Inner projections for two electrons in a three-dimensional trap, with screened Coulomb repulsion

Two electrons in ℝ³ have H = ½(p₁² + p₂² + r₁² + r₂²) + V in oscillator units, with V = 10/(0.25r + r³) at distance r. E is the second level with relative angular momentum 3 (a triplet) and an unexcited centre of mass.

Bounds are rounded outwards (lower ones down, upper ones up). Gaps come from the printed numbers.

Write the state as f(r) times the free r³ exp(−r²/4). On f, H = 6 + K + V, and means ⟨…⟩ have the weight r⁸ exp(−r²/2). Here Krᵏ = k rᵏ − k(k + 7) rᵏ⁻², so Kr = −8/r + r and Kr² = −18 + 2r². Its levels are 0, 2, 4, 6, … ⟨Krᵏ⟩ = 0 and ⟨r⟩ = μ = (128/35)√(2/π) ≈ 2.917978 give ⟨r⁻¹⟩ = (1/8)μ, ⟨r²⟩ = 9, ⟨r³⟩ = 10μ, ⟨r⁴⟩ = 99, ⟨r⁵⟩ = 120μ, ⟨r⁶⟩ = 1287 and ⟨r⁷⟩ = 1680μ.

Schwarz's inequality gives V ≥ |g⟩⟨g|/⟨g²/V⟩ for any g. Choosing g = (K − ε)f makes this weaker repulsion solvable: it lifts as many of K's levels above ε as the quadratic form G = ⟨fg⟩ + ⟨g²/V⟩ has negative directions. Try f = 1 − (1/9)r², with Kf = 2 − (2/9)r² and 1/V = (0.25r + r³)/10:
⟨f²⟩ = ⟨1 − (2/9)r² + (1/81)r⁴⟩ = 1 − 2 + 11/9 = 2/9
⟨(0.25r + r³)f²⟩ = ⟨(1/4)r + (17/18)r³ − (71/324)r⁵ + (1/81)r⁷⟩ = (1/4)μ + (85/9)μ − (710/27)μ + (560/27)μ = (149/36)μ.
So G ≈ 1.2077(ε − 2)² − 0.22222(ε − 2), negative from 2.000 to 2.184. Hence E − 6 ≥ 2.184.

At ε = 2.529, one of two levels must be lifted:
f = 1 − 2.39r + 0.645r²
g = 19.12/r − 14.139 + 3.65431r − 0.341205r²
⟨fg⟩ ≈ −0.574507
⟨g²/V⟩ ≈ 0.574187.
G ≈ −0.000320 < 0, so E − 6 ≥ 2.529. Bazley's projection on 2, 3, 4, 8 and 16 of K's eigenfunctions gives 2.267, 2.423, 2.487, 2.5363 and 2.54077.

Building f from the first n of 1, r, r², …, with Rayleigh–Ritz in the same, encloses E − 6. Gaps are relative to V's shift of this level, about 0.541.
n | lower | upper | gap | time
3 | 2.529 | 2.543 | 2.6% | 50 ms
4 | 2.540953 | 2.540988 | 0.0065% | 10 ms
6 | 2.540967 | 2.540987 | 0.0037% | 30 ms
8 | 2.5409759 | 2.5409828 | 0.0013% | 30 ms
12 | 2.540981826 | 2.540981920 | 1.7×10⁻⁵% | 60 ms
So 8.540981826 ≤ E ≤ 8.540981920.